Gap of a frustration-free condensate with 3 modes

N bosons with annihilators a, b, c have the Hamiltonian H/N, where H = 2B₁†B₁ + B₂†B₂ + B₃†B₃ and
B₁ = a² − 4c²
B₂ = ab − 2b²
B₃ = ac − 2bc
Bound the least nonzero level Δ as N → ∞.

All bounds are rounded outwards (lower ones down, upper ones up). The percentage width comes from the printed bounds.

H is a sum of positive terms hᵢⱼ, one for each pair of particles. On monomials in the creation operators it acts by differentiation, and is an integer matrix. Two particles: H = [[4,−16], [−16,64]] on a²,c²; H = [[1,−4], [−2,8]] on ab,b²; H = [[1,−2], [−2,4]] on ac,bc. So a pair term has norm 68.

Upper bounds. A condensate φ on which every B vanishes has zero energy. Move one boson to an eigenvector of the weighted sum of ∇B∇Bᵀ/|φ|². That state is an eigenstate of H/N up to an error of order 1/√N, so each nonzero eigenvalue x is at least Δ. For example, by amplitudes a:b:c,
2:1:1 has [[17,−2,−32], [−2,4,0], [−32,0,64]]/3, x(3x² − 85x + 128) = 0, so Δ ≤ (85 − √5689)/6 ≤ 1.596.

Lower bounds. H² sums products of pair terms that coincide (≥ 0), share one particle (T) or are disjoint (R ≥ 0). If T + tR ≥ κH for n particles and some fixed t, averaging over the n-subsets of N particles gives T + tR(n − 3)/(N − 3) ≥ κH(N − 2)/(n − 2). For large N the left side is at most H², so Δ ≥ κ/(n − 2). For n = 3, κ is the least generalized eigenvalue away from the zero mode. On the classes of connected states on which H acts:
a³,a²b,ab²,ac²,b³,bc²: H = [[12,0,0,−16,0,0], [0,6,−4,0,0,−16], [0,−4,10,0,−12,0], [−48,0,0,66,0,−4], [0,0,−4,0,24,0], [0,−16,0,−4,0,72]], T = [[96,0,0,−160,0,64], [0,18,−28,64,48,−160], [0,−28,74,0,−300,64], [−480,64,0,778,0,−532], [0,16,−100,0,408,0], [192,−160,64,−532,0,1064]], κ⁵ − 31κ⁴ − 373κ³ + 15123κ² − 75392κ − 7872 = 0, κ = −22.41
a²c,abc,b²c,c³: H = [[6,−2,0,−48], [−4,6,−8,0], [0,−4,16,0], [−16,0,0,192]], T = [[530,−14,16,−6240], [−28,42,−120,192], [16,−60,176,0], [−2080,32,0,24576]], κ³ − 140κ² + 1531κ − 296 = 0, κ = 0.1969
That proves nothing.
For n = 4, t = 1, κ is the least generalized eigenvalue away from the zero mode. On the classes of connected states on which H acts:
the 9 states connected to a⁴: κ = −18.66
a³c,a²bc,ab²c,ac³,b³c,bc³: H = [[15,−2,0,−48,0,0], [−6,12,−8,0,0,−48], [0,−8,19,0,−18,0], [−48,0,0,195,0,−6], [0,0,−6,0,36,0], [0,−16,0,−6,0,204]], T + R = [[1710,−44,16,−6816,0,384], [−132,668,−192,576,144,−7104], [48,−192,398,0,−852,384], [−6816,192,0,27294,0,−2364], [0,48,−284,0,1128,0], [384,−2368,128,−2364,0,29304]], κ = 0.4659
That proves nothing.

Lower bounds on Δ as n grows. Knabe's version uses only the n-particle gap ε and the pair term's norm, and the other columns are κ/(n − 2):
n | largest matrix | gap ε of H ≥ | Knabe (ε − 68)/(n − 2) | t = 0 | t = 1 | t = 100 | seconds
3 | 6 | 0.6015 | none | fails (≈ −22) | fails (≈ −22) | fails (≈ −22) | 0.02
4 | 9 | 1.71 | none | fails (≈ −9.7) | fails (≈ −9.3) | fails (≈ −5.7) | 0.01
5 | 12 | 3.158 | none | fails (≈ −5.6) | fails (≈ −4.7) | 0.725 | 0.02
7 | 20 | 6.479 | none | fails (≈ −2.3) | fails (≈ −1.1) | 1.43 | 0.02
10 | 36 | 11.55 | none | fails (≈ −0.57) | 0.391 | 1.534 | 0.03
15 | 72 | 19.7 | none | 0.346 | 0.962 | 1.566 | 0.06
25 | 182 | 35.67 | none | 0.708 | 1.24 | 1.580 | 0.3

So 1.580 ≤ Δ ≤ 1.596, a width of 1.0% of the upper bound. A worst state (uncertified) at n = 25, t = 100 has mean composition 65:19:16%, against 67:17:17% (100% in all before rounding) for the best condensate above.